How a Zeeman field on C8 polarizes the rest of o-quinone methide

o-Quinone methide, C₇H₆O, is the planar ring C(O)–C(CH₂)–CH–CH–CH–CH, numbered 1 to 6 in that order, with O7 on C1 and C8 on C2. The ring atoms lie on a circle in the yz plane, with z pointing from its centre to C1 and numbers increasing from +z towards +y, and outside bonds are radial (120° angles within substituents). It has C1–C2 = 1.51, C2–C3 = 1.46, C3–C4 = 1.36, C4–C5 = 1.45, C5–C6 = 1.36, C6–C1 = 1.47, C1–O7 = 1.23, C2–C8 = 1.35 and C–H = 1.09 Å. Ĥ is the Coulomb Hamiltonian of 8 π electrons (48 more are frozen) in 8 orbitals: π₁² π₂² π₃² π₄² of Hartree–Fock (RHF) in cc-pVDZ, and the 4 virtual π combinations closest to the STO-3G space. Its rounded integrals define a finite-basis problem, not the continuum one. Energies are in Eh, with totals counted from E(RHF) = −343.417 Eh. The Fock levels are π₁ −0.551, π₂ −0.462 (28% on O7), π₃ −0.402, π₄ −0.309, π₅ 0.112 (28% on C8), π₆ 0.273 (29% on C1), π₇ 0.286 (27% on C5) and π₈ 0.456 (19% each on C1 and C2). Percentages are uncertified weights of orbitals on atoms and, below, of vectors in excitations i → a of the RHF determinant (only the largest are listed).

ψ is the lowest of 1764 ¹A′ states (in Cs), with energy E₀. Let O_b be the π spin S_z on atom b, in Löwdin-orthogonalized projections of the valence STO-3G functions. Adding −εO_a to Ĥ, where a is C8, changes ⟨O_b⟩ by εR_b to first order. Bound R_b, first when b is O7. Bounds are rounded outwards. Widths are taken from the printed bounds; other table entries, intermediate steps and diagnostics use unrounded values.

As an exception, the self-response's ratio to the uncoupled one comes from the printed numbers. Its range is rounded outwards.

R_b = 2⟨f|K⁻¹|g⟩, where K = Ĥ − E₀, and f and g are O_aψ and O_bψ, both triplets. An untimed diagonalization, then verified, supplies ψ and the gap in K ⪰ Δ for each symmetry in which f has a part:
symmetry | states | lowest state | Δ | f consists of | ‖f‖ | ‖g‖ | ⟨f, g⟩
³A′ | 2352 | 72% π₄ → π₅ | 0.133 | 20% π₃ → π₅ and 18% π₃ → π₇ | 0.4133 | 0.3892 | −0.0193

For any x and y, with residuals r = f − Kx and s = g − Ky, J = ⟨f, y⟩ + ⟨x, s⟩ is off by ⟨r|K⁻¹|s⟩. As ‖2K⁻¹ − 1/Δ‖ ≤ 1/Δ, R_b lies in 2J + (⟨r, s⟩ ± ‖r‖‖s‖)/Δ (Barnsley–Robinson). With x = y = 0 this is (−0.01927 ± 0.4133×0.3892)/0.133 ≈ [−1.36, 1.07]. Taking x = f/ω, with f's mean excitation energy ω = 0.198, and y likewise, gives −0.3575 + (−0.006758 ± 0.1614×0.1431)/0.133 ≈ [−0.59, −0.23]. Later rows make J stationary in larger spaces: the span of O_cψ over all atoms c, or excitations of the determinant. Widths are relative to the uncertified R_b = −0.439.
x and y | dimension | ms | 2J | centre shift | ± | R_b | relative width | R_a
x = y = 0 | 0 | 45 | 0 | −0.145 | 1.209 | [−1.36, 1.07] | 554% | [0.00, 2.57]
x ∝ f, y ∝ g | 1 | 56 | −0.357 | −0.051 | 0.174 | [−0.59, −0.23] | 82% | [1.72, 2.12]
span of all O_cψ | 7 | 55 | −0.415 | −0.041 | 0.085 | [−0.55, −0.37] | 41% | [1.86, 2.03]
singles | 16 | 95 | −0.229 | −0.446 | 1.563 | [−2.24, 0.89] | 713% | [1.15, 4.89]
up to doubles | 172 | 120 | −0.252 | −0.456 | 1.56 | [−2.27, 0.86] | 713% | [1.24, 5.00]
up to triples | 748 | 110 | −0.42 | −0.103 | 0.29 | [−0.82, −0.23] | 134% | [1.84, 2.56]
up to quadruples | 1604 | 310 | −0.427 | −0.077 | 0.212 | [−0.72, −0.29] | 98% | [1.86, 2.40]
up to quintuples | 2180 | 480 | −0.4387 | −0.0026 | 0.0074 | [−0.449, −0.433] | 3.6% | [1.902, 1.921]

The 7 vectors made from the correlated ψ give an interval 17 times narrower than the 172 excitations of the determinant.

For all atoms, beside the uncertified sum over uncoupled RHF orbitals:
b | bonds from C8 | ⟨f, g⟩ | uncoupled | x ∝ f, y ∝ g | span of all O_cψ | up to quintuples | first of all the trial spaces to fix the sign
C8 | 0 | 0.1708 | 0.425 | [1.72, 2.12] | [1.86, 2.03] | [1.902, 1.921] | x ∝ f, y ∝ g
C2 | 1 | −0.1418 | −0.301 | [−1.68, −1.17] | [−1.48, −1.37] | [−1.421, −1.406] | x ∝ f, y ∝ g
C1 | 2 | 0.0042 | −0.013 | [−0.08, 0.36] | [0.07, 0.22] | [0.142, 0.155] | span of all O_cψ
C3 | 2 | 0.0108 | 0.008 | [0.05, 0.58] | [0.20, 0.48] | [0.334, 0.352] | x ∝ f, y ∝ g
C4 | 3 | −0.0232 | −0.058 | [−0.69, −0.18] | [−0.64, −0.38] | [−0.514, −0.496] | x ∝ f, y ∝ g
C6 | 3 | −0.0039 | −0.007 | [−0.37, 0.15] | [−0.31, −0.03] | [−0.175, −0.157] | span of all O_cψ
O7 | 3 | −0.0193 | −0.048 | [−0.59, −0.23] | [−0.55, −0.37] | [−0.449, −0.433] | x ∝ f, y ∝ g
C5 | 4 | 0.0024 | −0.005 | [−0.18, 0.32] | [0.00, 0.25] | [0.115, 0.132] | up to quintuples

The signs provably alternate with the number of bonds. The uncoupled estimate has the wrong sign at C1 and C5. By the best bounds on R_a, the self-response is 4.47 to 4.52 times the uncoupled one.